Weighted clusters for the spin-1/2 ring-exchange model on a modulated body-centred cubic lattice, J = (0.6, 0.5, 1, 0.3), K = −0.2

Spins 1/2 sit on an infinite body-centred cubic lattice with a periodic pattern of couplings. Its 3D cell has four sites (A, B1, B2, C), and B1(0,−1,0) is B1 shifted by (0,−1,0) cells. Each cell's 16 bonds form four symmetry classes:
class 1, J₁ = 0.6: A–B1, A–B1(0,−1,0), A–B2, A–B2(0,0,1) (making sheets)
class 2, J₂ = 0.5: A–B1(1,0,0), A–B1(1,−1,0), A–B2(1,0,0), A–B2(1,0,1) (making sheets)
class 3, J₃ = 1: B1–C(1,0,0), B1–C(1,0,1), B2–C(1,0,0), B2–C(1,−1,0) (making sheets)
class 4, J₄ = 0.3: B1–C, B1–C(0,0,1), B2–C, B2–C(0,−1,0) (making sheets)
H = Σ J Sᵢ·Sⱼ + K Σ R counts each bond once, with K = −0.2 and ħ = 1. Each cell has a term R on the rings B1–C(1,0,0)–B1(1,0,0)–C(1,0,1) and B2–C(1,−1,0)–B2(1,0,0)–C(1,0,0). It is the cyclic permutation of the four spins plus its inverse. Bound the ground-state energy per site, e.

Bounds are rounded outwards (lower ones down, upper ones up). Unless stated otherwise, gaps and percentages come from the printed numbers.

Let c₁, c₂, c₃, c₄ be the means of ⟨S·S⟩ over each class and r that of ⟨R⟩ over the rings. Then e = 0.6 c₁ + 0.5 c₂ + c₃ + 0.3 c₄ − 0.1 r. One bond has S·S = −3/4, 1/4 at total spin 0, 1, with levels −0.45, 0.15 in class 1; −0.375, 0.125 in class 2; −0.75, 0.25 in class 3; −0.225, 0.075 in class 4. R lies between −2 and 2. Term by term, e ≥ −0.45 − 0.375 − 0.75 − 0.225 − (1/2) × 0.4 = −2.0000.

Any state bounds e from above. These repeat a unit along the given cell vectors, perhaps with commuting or disjoint gates on top, so that interval arithmetic can evaluate them on the infinite lattice.
optimized unit | repeated by | e ≤
four unentangled spins | (1,0,0) (0,1,0) (0,0,1) | −0.6 + 10⁻⁶
one 16-site cluster | (1,1,−1) (1,0,1) (1,−1,−1) | −0.6633
one 16-site cluster joined by four 4-site gates | (1,1,−1) (1,0,1) (1,−1,−1) | −0.6871

For Anderson's cluster bound, spread one cell's total couplings, 2.4 for c₁, 2 for c₂, 4 for c₃, 1.2 for c₄ and −0.4 for r, over the matching terms in a cluster, to make an operator W. Averaged over its symmetry copies, ⟨W⟩ = 4e in the ground state, so e ≥ λ/4 for its lowest eigenvalue λ. The weights can be tuned, and other terms added with weights that cancel over equivalent places, since neither changes that average. These are six of 50 clusters tried with tuned weights, each the best trade-off of bound and simplicity in its size range, except V, picked as a weaker contrast:
I, a class-4 bond with five of its 14 neighbours: B1, C, B1(−1,0,0), C(0,0,1), C(1,0,0), A(−1,0,0), A(−1,1,0)
II, B1 with seven of its eight neighbours and one further site: B1, A(−1,0,0), C, C(0,0,1), A(−1,1,0), B1(−1,0,0), A, C(1,0,0), C(1,0,1)
III, B1 with its eight neighbours and two further sites: B1, A(−1,0,0), A(−1,1,0), B1(−1,0,0), A, A(0,1,0), B1(1,0,0), C, C(0,0,1), C(1,0,0), C(1,0,1)
IV, B1 with its eight neighbours and four further sites: B1, A(−1,0,0), A(−1,1,0), B1(−1,0,0), A, A(0,1,0), B1(1,0,0), C, C(0,0,1), C(1,0,0), C(1,0,1), B1(0,0,1), B1(0,0,−1)
V, A with its eight neighbours and four further sites: A, B1, B2, B1(0,−1,0), B2(0,0,1), B1(1,0,0), B2(1,0,0), B1(1,−1,0), B2(1,0,1), C(1,0,0), C(1,−1,0), C(1,0,1), C(1,−1,1)
VI, B1 with its eight neighbours and six further sites: B1, A(−1,0,0), A(−1,1,0), B1(−1,0,0), A, A(0,1,0), B1(1,0,0), C, C(0,0,1), C(1,0,0), C(1,0,1), B2, B2(0,1,0), B2(0,0,1), B2(0,1,1)

The table has certified lower bounds on e, with the number of free weights in brackets. The gap is from a row's best bound to the best trial state's energy, relative to 0.6621, that state's depth below the infinite-temperature energy −0.025.
cluster | sites | bonds by class | equal weights | tuned weights | added pair terms | added four-site terms | gap | seconds
I | 7 | 2+2+3+2 | −0.9338 | −0.9329 (3) | −0.9329 (4) | −0.9329 (14) | 37% | <0.1
II | 9 | 3+2+4+2 | −0.8736 | −0.8429 (4) | −0.8392 (8) | −0.8382 (49) | 23% | 0.3
III | 11 | 4+4+4+4 | −0.8852 | −0.8026 (5) | −0.8017 (9) | −0.8017 (26) | 17% | 0.5
IV | 13 | 4+4+6+6 | −0.9130 | −0.7985 (7) | −0.7976 (12) | not run | 17% | 2
V | 13 | 4+4+8+8 | −0.8727 | none free | −0.8672 (2) | −0.8669 (4) | 27% | 1
VI | 15 | 8+8+8+8 | −0.8894 | −0.7931 (9) | −0.7923 (14) | not run | 16% | 19
On VI, tuned weights close 48% of the gap from −0.8894 and added pair terms 0.40%. The 11 sites of III beat the 13 of V by 0.0652.

Number the sites of IV from 1 to 13. Each row's terms share its weight evenly.
for | terms | equal weight | mean in a ground state of that W | tuned weight
c₁ | 1–5, 1–6 | 1.2 | −0.310 | 2.39
c₁ | 2–4, 3–4 | 1.2 | −0.324 | 0.01
c₂ | 1–2, 1–3 | 1 | −0.274 | 1.96
c₂ | 5–7, 6–7 | 1 | −0.455 | 0.04
c₃ | 1–10, 1–11 | 4/3 | −0.223 | 3.71
c₃ | 4–8, 4–9 | 4/3 | −0.406 | −0.03
c₃ | 10–13, 11–12 | 4/3 | −0.634 | 0.32
c₄ | 1–8, 1–9 | 0.4 | −0.283 | 1.53
c₄ | 7–10, 7–11 | 0.4 | −0.174 | −0.29
c₄ | 8–13, 9–12 | 0.4 | −0.215 | −0.04
r | 4–8–1–9 | −0.2 | 0.630 | −0.22
r | 1–10–7–11 | −0.2 | 0.415 | −0.18
Equal weights let c₃ be −0.634 on 10–13 but −0.223 on the equivalent 1–10. Tuning gives these two terms the weights 0.16 and 1.9, and both means become −0.373 in a mixture of the tuned W's lowest states. For total Sᶻ = 1/2, 3/2, 5/2, 7/2, 9/2, W's lowest levels are −3.1939, −3.1939, −3.1937, −3.1591, −3.0918, and no other sector goes below the least of them. With these rounded weights, interval Cholesky factorization proves W ≥ −3.1940, so e ≥ −0.7985.

That optimum still tells apart operators that the lattice makes equivalent. Added terms equalize the sets (a) and (b) in turn, each the best of up to four tried, using two of the five further free weights.
set | added terms | mean just before its turn | weight
(a) | S·S on 8–9 | 0.249 | 0.37
(a) | S·S on 10–11 | 0.243 | −0.37
(b) | S·S on 1–4 | 0.221 | 0.151
(b) | S·S on 1–7 | 0.200 | −0.151
The twelve earlier weights are now 2.328, 0.072, 2.005, −0.005, 3.653, −0.007, 0.354, 1.578, −0.368, −0.01, −0.216, −0.184. With this rounding, W ≥ −3.1906, so e ≥ −0.7977, a gain of 0.0008. With unrounded weights, the two steps bring 53% and 47% of the gain. The table's −0.7976 comes from a separate certificate, with all twelve free weights tuned to seven decimals.

The best lower bound is the table's entry for VI with added pair terms, whose certificate isn't printed. So −0.7923 ≤ e ≤ −0.6871, which is 0.0871 to 0.1923 below the unentangled state's −0.6. Diagonalizing 20 sites with periods (2,0,−1) (1,−1,1) (0,1,1) gives an uncertified −0.7666.
uncertified mean | optimum of cluster VI | best trial state | difference × coefficient in e
c₁ | −0.2978 | −0.2823 | 0.0093
c₂ | −0.2834 | −0.2537 | 0.0149
c₃ | −0.3534 | −0.3293 | 0.0241
c₄ | −0.2646 | −0.2059 | 0.0176
r | 0.3905 | −0.0022 | 0.0393
The last column adds up to 0.1052, which is cluster VI's gap.

Retuning cluster IV, without added terms, at other values of K gives these bounds, beside some of its uncertified means:
K | e ≥ | r
−0.8 | −1.0582 | 1.47
−0.6 | −0.9403 | 1.00
−0.4 | −0.8549 | 0.71
0 | −0.7751 | 0.05
0.2 | −0.7917 | −0.40
0.6 | −0.9782 | −1.21
Used as a trial state at another K, the original ground state has energy e + (0.5 r)(K + 0.2), which can't be below that row's bound. Since e ≤ −0.6871, K = 0.2 gives r ≥ (−0.7917 + 0.6871)/0.2 ≥ −0.523 and K = −0.8 gives r ≤ (−1.0582 + 0.6871)/(−0.3) ≤ 1.237.